Density-matrix bounds for H₂SiPH₂⁺ as the orbital space grows

The model geometry is Cs, with these bond lengths in Å: Si–P 2.16; Si–H1, Si–H2 1.48; P–H3, P–H4 1.42. Angles: H1–Si–P 120°, H3–P–Si 101°. Dihedrals: H1–Si–P–H3 46°, H2–Si–P–H3 −151°. H(M) is the Coulomb Hamiltonian of 10 electrons in the 5 highest filled orbitals of restricted Hartree–Fock/def2-SVP and the first M − 5 of their MP2 natural virtual orbitals, with 11 inner orbitals (9 a′, 2 a″) kept full. This finite model is defined by its integrals in double precision, and its lower bounds say nothing about the continuum.

Orbitals (Cs labels; main atomic weights):
1 (a′): σ(Si–H); Si 3s 41%, H1/H2 1s 32%
2 (a″): mixed; P 3p 30%, H3/H4 1s 28%, Si 3p 22%
3 (a″): σ(Si–H, P–H); H1/H2 1s 35%, Si 3p 23%, H3/H4 1s 22%
4 (a′): σ(Si–P); P 3p 41%, Si 3p 28%
5 (a′): π(Si–P); P 3p 69%, Si 3p 15%
6 (a′): σ*(Si–P); Si 3p 45%, P 3p 24%, non-valence 15%
7 (a″): σ*(P–H); P 3p 38%, H3/H4 1s 36%, non-valence 11%
8 (a′): σ*(Si–P); P 3p 28%, Si 3p 28%, non-valence 26%
9 (a″): mixed; Si 3p 32%, H1/H2 1s 21%, non-valence 32%
10 (a′): σ*(Si–H); H1/H2 1s 40%, Si 3s 22%, Si 3p 13%, non-valence 10%
11 (a′): σ*(Si–P, P–H); Si 3p 23%, H3/H4 1s 16%, P 3s 12%, non-valence 32%

E(M) is its lowest singlet eigenvalue, in millihartree (mEh) from the Hartree–Fock determinant Φ, at −631.4979 hartree. How tight are the lower bounds at M = 6, 7, 8, 9, 10 and 11, and does a bound for one space hold in the next?

Energy bounds are rounded outwards (lower ones down, upper ones up), and the tabulated MP2, CCSD and CCSD(T) energies towards E. The gaps and percentages that follow come from the printed numbers, and are rounded up where marked ≤.

⟨H⟩ is linear in the one- and two-electron density matrices (the moments), so its minimum under conditions that every state obeys is a lower bound, here certified in interval arithmetic. The minimizing moments are called the optimum. With annihilators a, occupations n = a†a and their total N, ⟨B†B⟩ ≥ 0 for any linear combination B of monomials aa (D), a†a† (Q) or a†a (G). For aaa (T1) or a†aa (T2), the three-electron terms cancel in ⟨B†B + BB†⟩ ≥ 0. The moments are spin-invariant, and obey the sum rules ⟨X(N − 10)⟩ = ⟨XS_z⟩ = 0 for X = 1 or a†a.

The MP2 occupations of orbitals 6 to 11 are 0.030, 0.018, 0.017, 0.014, 0.013, 0.0096. Full CI gives the trial states Ψ, which are numerically exact.
M | determinants | totally symmetric singlet functions | distinct moments | E ≤
6 | C(6,5)² = 36 | 13 | 204 | −15.3622
7 | C(7,5)² = 441 | 104 | 353 | −25.4742
8 | C(8,5)² = 3,136 | 606 | 583 | −40.4470
9 | C(9,5)² = 15,876 | 2,676 | 906 | −53.65
10 | C(10,5)² = 63,504 | 9,772 | 1,358 | −68.81
11 | C(11,5)² = 213,444 | 30,632 | 1,969 | −80.07

Lower bounds, each with its gap over the correlation energy −E(M) and its seconds (– was not run):
M | DQ | DQG | DQG+T1 | DQG+T1+T2
6 | −15.3623 (≤ 0.00066%, 0.08) | −15.3623 (≤ 0.00066%, 0.2) | −15.3623 (≤ 0.00066%, 0.3) | −15.3623 (≤ 0.00066%, 1.1)
7 | −38.54 (51%, 0.2) | −26.322 (3.3%, 0.3) | −25.804 (1.3%, 0.7) | −25.4803 (0.024%, 3.8)
8 | −144.5 (257%, 0.3) | −47.71 (18%, 0.5) | −42.346 (4.7%, 1.2) | −40.5516 (0.26%, 10)
9 | −284 (429%, 0.9) | −67.82 (26%, 1.3) | −58.10 (8.3%, 3.7) | –
10 | −458 (566%, 1.9) | −92.0 (34%, 3.5) | −76.34 (11%, 7.4) | –
11 | −891 (1013%, 4.2) | −111.4 (39%, 5.2) | −91.25 (14%, 14) | –
At M = 6 there are only two holes, for which Q is exact.

At M = 7 (moments are uncertified), the DQG optimum violates T1, for example on orbitals 2 [mixed], 4 [σ(Si–P)], 5 [π(Si–P)], 6 [σ*(Si–P)] and 7 [σ*(P–H)]. Take B₁ = a₅↑a₄↓a₂↑, B₂ = a₅↑a₄↑a₂↓, B₃ = a₇↑a₆↓a₅↑ and B₄ = a₇↓a₆↑a₅↑ (braces are anticommutators).
rounded mean of | Ψ | DQG
{B₁†, B₁} = n₂↑n₄↓n₅↑ + (1−n₂↑)(1−n₄↓)(1−n₅↑) = 1 − n₂↑ − n₄↓ − n₅↑ + n₂↑n₄↓ + n₂↑n₅↑ + n₄↓n₅↑ | 0.97241 | 0.97291
{B₂†, B₂} = n₂↓n₄↑n₅↑ + (1−n₂↓)(1−n₄↑)(1−n₅↑) | 0.97148 | 0.97209
{B₃†, B₃} = n₅↑n₆↓n₇↑ + (1−n₅↑)(1−n₆↓)(1−n₇↑) | 0.00152 | 0.00094
{B₄†, B₄} = n₅↑n₆↑n₇↓ + (1−n₅↑)(1−n₆↑)(1−n₇↓) | 0.00140 | 0.00077
{B₁†, B₂} = [n₅↑ + (1−n₅↑)]a†₂↑a†₄↓a₄↑a₂↓ = a†₂↑a†₄↓a₄↑a₂↓ | −0.00071 | −0.00074
{B₁†, B₃} = [n₅↑ + (1−n₅↑)]a†₂↑a†₄↓a₇↑a₆↓ = a†₂↑a†₄↓a₇↑a₆↓ | 0.01956 | 0.02005
{B₁†, B₄} = [n₅↑ + (1−n₅↑)]a†₂↑a†₄↓a₇↓a₆↑ = a†₂↑a†₄↓a₇↓a₆↑ | −0.01765 | −0.02028
{B₂†, B₃} = [n₅↑ + (1−n₅↑)]a†₂↓a†₄↑a₇↑a₆↓ = a†₂↓a†₄↑a₇↑a₆↓ | −0.01765 | −0.02028
{B₂†, B₄} = [n₅↑ + (1−n₅↑)]a†₂↓a†₄↑a₇↓a₆↑ = a†₂↓a†₄↑a₇↓a₆↑ | 0.01956 | 0.02005
{B₃†, B₄} = [n₅↑ + (1−n₅↑)]a†₆↓a†₇↑a₇↓a₆↑ = a†₆↓a†₇↑a₇↓a₆↑ | −0.00129 | −0.00037
For B = B₁ − B₂ − 17B₃ + 20B₄, the last column gives ⟨B†B + BB†⟩ = 0.97291 + 0.97209 + 289×0.00094 + 400×0.00077 + 2×0.00074 − 34×0.02005 − 40×0.02028 − 34×0.02028 − 40×0.02005 + 680×0.00037 = −0.20668, against 1.06825 in Ψ. Alone, this 4×4 block gives E ≥ −26.314, closing 0.9% of the gap.

At M = 7, the DQG optimum violates T2, for example on orbitals 4 [σ(Si–P)], 5 [π(Si–P)] and 7 [σ*(P–H)]. Take B₁ = a†₅↓a₇↑a₄↑ and B₂ = a†₅↓a₇↑a₅↑.
rounded mean of | Ψ | DQG
{B₁†, B₁} = n₄↑(1−n₅↓)n₇↑ + (1−n₄↑)n₅↓(1−n₇↑) = n₅↓ − n₄↑n₅↓ + n₄↑n₇↑ − n₅↓n₇↑ | 0.00249 | 0.00356
{B₂†, B₂} = n₅↑(1−n₅↓)n₇↑ + (1−n₅↑)n₅↓(1−n₇↑) | 0.00216 | 0.00131
{B₁†, B₂} = [(1−n₅↓)n₇↑ − n₅↓(1−n₇↑)]a†₄↑a₅↑ = −(n₅↓ − n₇↑)a†₄↑a₅↑ | −0.00140 | −0.00254
In the last column the cross term's size exceeds the Cauchy–Schwarz limit √(0.00356×0.00131) = 0.00216. For B = B₁ + 2B₂, ⟨B†B + BB†⟩ = 0.00356 + 4×0.00131 − 4×0.00254 = −0.00136, against 0.00553 in Ψ. Alone, this 2×2 block gives E ≥ −26.303, closing 2.2% of the gap.

At M = 8, the DQG optimum violates T1, for example on orbitals 2 [mixed], 4 [σ(Si–P)], 6 [σ*(Si–P)], 7 [σ*(P–H)] and 8 [σ*(Si–P)]. Take B₁ = a₈↑a₆↑a₂↑ and B₂ = a₈↑a₇↑a₄↑.
rounded mean of | Ψ | DQG
{B₁†, B₁} = n₂↑n₆↑n₈↑ + (1−n₂↑)(1−n₆↑)(1−n₈↑) = 1 − n₂↑ − n₆↑ − n₈↑ + n₂↑n₆↑ + n₂↑n₈↑ + n₆↑n₈↑ | 0.0051 | 0.0053
{B₂†, B₂} = n₄↑n₇↑n₈↑ + (1−n₄↑)(1−n₇↑)(1−n₈↑) | 0.0021 | 0.0007
{B₁†, B₂} = [n₈↑ + (1−n₈↑)]a†₂↑a†₆↑a₇↑a₄↑ = a†₂↑a†₆↑a₇↑a₄↑ | −0.0023 | −0.0032
In the last column the cross term's size exceeds the Cauchy–Schwarz limit √(0.0053×0.0007) = 0.0019. For B = B₁ + 2B₂, ⟨B†B + BB†⟩ = 0.0053 + 4×0.0007 − 4×0.0032 = −0.0047, against 0.0043 in Ψ. Alone, this 2×2 block gives E ≥ −47.64, closing 1.0% of the gap.

At M = 8, the DQG optimum violates T2, for example on orbitals 2 [mixed], 4 [σ(Si–P)], 6 [σ*(Si–P)] and 7 [σ*(P–H)]. Take B₁ = a†₄↓a₇↑a₆↑ and B₂ = a†₇↓a₇↑a₂↑.
rounded mean of | Ψ | DQG
{B₁†, B₁} = (1−n₄↓)n₆↑n₇↑ + n₄↓(1−n₆↑)(1−n₇↑) = n₄↓ − n₄↓n₆↑ − n₄↓n₇↑ + n₆↑n₇↑ | 0.9621 | 0.9660
{B₂†, B₂} = n₂↑n₇↑(1−n₇↓) + (1−n₂↑)(1−n₇↑)n₇↓ | 0.0017 | 0.0002
{B₁†, B₂} = −[n₇↑ + (1−n₇↑)]a†₆↑a†₇↓a₄↓a₂↑ = −a†₆↑a†₇↓a₄↓a₂↑ | 0.0172 | 0.0332
In the last column the cross term's size exceeds the Cauchy–Schwarz limit √(0.9660×0.0002) = 0.0139. For B = B₁ − 19B₂, ⟨B†B + BB†⟩ = 0.9660 + 361×0.0002 − 38×0.0332 = −0.2234, against 0.9222 in Ψ. Alone, this 2×2 block gives E ≥ −47.57, closing 1.9% of the gap.

The best bounds enclose the fall in E at each step. The last two columns name the first trial state that lies below the smaller space's lower bound.
step | at least | at most | undercuts DQG | undercuts DQ
6 → 7 | −15.3623 − (−25.4742) = 10.1119 | −15.3622 − (−25.4803) = 10.1181 | M = 7 | M = 7
7 → 8 | −25.4803 − (−40.4470) = 14.9667 | −25.4742 − (−40.5516) = 15.0774 | M = 8 | M = 8
8 → 9 | −40.5516 − (−53.65) = 13.0984 | −40.4470 − (−58.10) = 17.653 | M = 9 | none here
9 → 10 | −58.10 − (−68.81) = 10.71 | −53.65 − (−76.34) = 22.69 | M = 10 | none here
10 → 11 | −76.34 − (−80.07) = 3.73 | −68.81 − (−91.25) = 22.44 | none here | none here
So a bound does not carry over: the best one for M = 6, 7, 8, 9 or 10 is provably false in the next space.

Floating-point approximations, and the side of E(M) on which the bounds put them:
M | MP2 | CCSD | CCSD(T)
6 | −9.2 above | −15.3623 undecided | −15.3623 undecided
7 | −16.2 above | −25.4621 above | −25.4710 above
8 | −29.6 above | −40.12 above | −40.324 above
9 | −41.6 above | −53.08 above | −53.47 above
10 | −52.1 above | −68.03 above | −68.56 above
11 | −60.5 above | −78.87 above | −79.72 above
With all 40 virtual orbitals, MP2 gives −163.3.